A donor in a prolate valley

The masses along x, y and z are 1, 1 and 5. In effective atomic units H = ½p_x² + ½p_y² + 0.1p_z² − 1/r. Enclose E, the second level with L_z = m = 2 and even parity under z → −z, in the 3D continuum.

Bounds are rounded outwards (lower ones down, upper ones up). Gaps and percentages come from the printed numbers.

Lowering every inverse mass to 0.2 leaves a Coulomb level with n = 4, so E ≥ −1/(2·0.2·4²) ≥ −0.15625.

To prove E ≥ ε, show that H − ε has at most one negative eigenvalue. For a share t of the kinetic energy, write H − ε = [t(p² + λ²)/2 − 1/r] + W. The bracket is diagonal in the Sturmians, which are Coulomb functions with the common exponent λ and ⟨1/r⟩ = 1. Its entries are tλn − 1, with n = radial nodes + ℓ + 1, so only the first few are negative. W is a sum of squares ‖Xψ‖². Projecting each Xψ on a few Sturmians can only lower it, and leaves a finite matrix (Bazley–Fox).

Take t = 0.2, λ = 0.7 and ε = −0.04901, so that W = 0.4(p_x² + p_y²) + 0.00001. Drop the last term, which is positive. Let c₁ to c₉ be ψ's coefficients on (nℓ) = 3d, 4d, 5d, 5g, 6d, 6g, 7d, 7g, 7i. The bracket is nonnegative on all others, and on these it gives
  −0.58c₁² − 0.44c₂² − 0.3c₃² − 0.3c₄² − 0.16c₅² − 0.16c₆² − 0.02c₇² − 0.02c₈² − 0.02c₉².
Projected on n ≤ 6, the term in p_x² + p_y² adds
  0.7168(c₁ + (31√6/192)c₂ − 0.03410c₃ + 0.2461c₄ − (√14/56)c₅ + (5√70/448)c₆ − (√14/112)c₇ + 0.03650c₈)²
  + 0.8138(c₂ + 0.4656c₃ − (√42/434)c₄ − (8√21/217)c₅ + 0.2361c₆ − (4√21/217)c₇ + 0.09229c₈)²
  + 0.8361(c₃ − (√3/54)c₄ + (5√6/36)c₅ − (√30/324)c₆ − (2√6/27)c₇ + 0.1982c₈)²
  + 0.7519(c₄ + (6√10/145)c₆ − 0.07904c₈ + 0.4429c₉)²
  + 0.6000(c₅ − (√5/45)c₆ + (2/3)c₇ − (√110/90)c₈)²
  + 0.3605(c₆ + (√22/11)c₈ − 0.1209c₉)²
  + 0.2800(c₇)²
  + 0.2800(c₈)²
  + 0.2800(c₉)².
The sum has the diagonal 0.137, 0.486, 0.713, 0.496, 0.563, 0.267, 0.561, 0.379, 0.413. Eliminating c₉ down to c₁ gives the pivots 0.413, 0.374, 0.542, 0.192, 0.309, 0.146, 0.223, −0.340, 0.144. With only one negative pivot, E ≥ −0.04901.

Now every square is projected on n ≤ N + 1 and ℓ ≤ max ℓ + 1. The upper bound is Rayleigh–Ritz's on n ≤ N, with its own λ, and both are checked in interval arithmetic.
N | max ℓ | functions | λ | t | lower | upper | gap/binding | seconds, given λ
4 | 3 | 2 | 0.75 | 0.2 | −0.057 | −0.0350 | 0.55 | 0.05
5 | 4 | 4 | 0.7 | 0.19 | −0.0485 | −0.0364 | 0.30 | 0.05
7 | 6 | 9 | 0.6 | 0.2 | −0.0417 | −0.03910 | 0.065 | 0.05
9 | 8 | 16 | 0.6 | 0.2 | −0.04027 | −0.03989 | 0.0095 | 0.07
12 | 11 | 30 | 0.6 | 0.19 | −0.040091 | −0.040046 | 0.0011 | 0.05
16 | 12 | 54 | 0.6 | 0.2 | −0.0400756 | −0.0400700 | 1.4e-4 | 0.06
22 | 14 | 98 | 0.6 | 0.19 | −0.04007367 | −0.04007291 | 1.9e-5 | 0.07
30 | 17 | 168 | 0.6 | 0.19 | −0.040073401 | −0.040073310 | 2.3e-6 | 0.1
42 | 21 | 310 | 0.6 | 0.19 | −0.0400733718 | −0.0400733702 | 4.0e-8 | 0.2
The binding energy obeys 0.0400733702 ≤ −E ≤ 0.0400733718, and relative gaps use its lower end. The earlier lower bounds fall short of the best upper one by 290% (heaviest mass) and 22% (the worked projection).

At N = 22 and ε = −0.04007367, W = 0.405(p_x² + p_y²) + 0.005p_z² + 0.00587367. Without the term in p_x² + p_y², the bound is −0.17; without p_z², the bound is −0.04047.

Keeping only the lowest angular momenta, at N = 22 and the same λ, with t searched afresh:
max ℓ | its weight in ψ at N = 42 (uncertified) | lower | upper
2 | 0.7231 | none found | −0.0352
4 | 0.1980 | −0.0498 | −0.0381
6 | 0.0641 | −0.04102 | −0.03948
8 | 0.0125 | −0.04019 | −0.03994
10 | 0.0019 | −0.040089 | −0.040051

The best Ritz function's moments (uncertified) are ⟨1/r⟩ ≈ 0.0801, ⟨x² + y²⟩ ≈ 224, ⟨z²⟩ ≈ 45.5, ⟨p_x² + p_y²⟩ ≈ 0.0650 and ⟨p_z²⟩ ≈ 0.0757.

Other levels, bounded the same way:
sector | level | lower | upper | level − E ≥ | ≤
m = 0, even in z | 1 | −0.791140 | −0.791084 | −0.751067 | −0.751010
m = 0, odd in z | 1 | −0.293309 | −0.293294 | −0.253236 | −0.253220
m = 1, even in z | 1 | −0.161259 | −0.161257 | −0.121186 | −0.121183
m = 2, even in z | 1 | −0.066194 | −0.066192 | −0.026121 | −0.026118

Varying the mass along z:
mass along z | binding at least | at most
1.5 | 0.033081 | 0.033082
3.5 | 0.037579 | 0.037580
5 | 0.040073 | 0.040074
7 | 0.042765 | 0.042768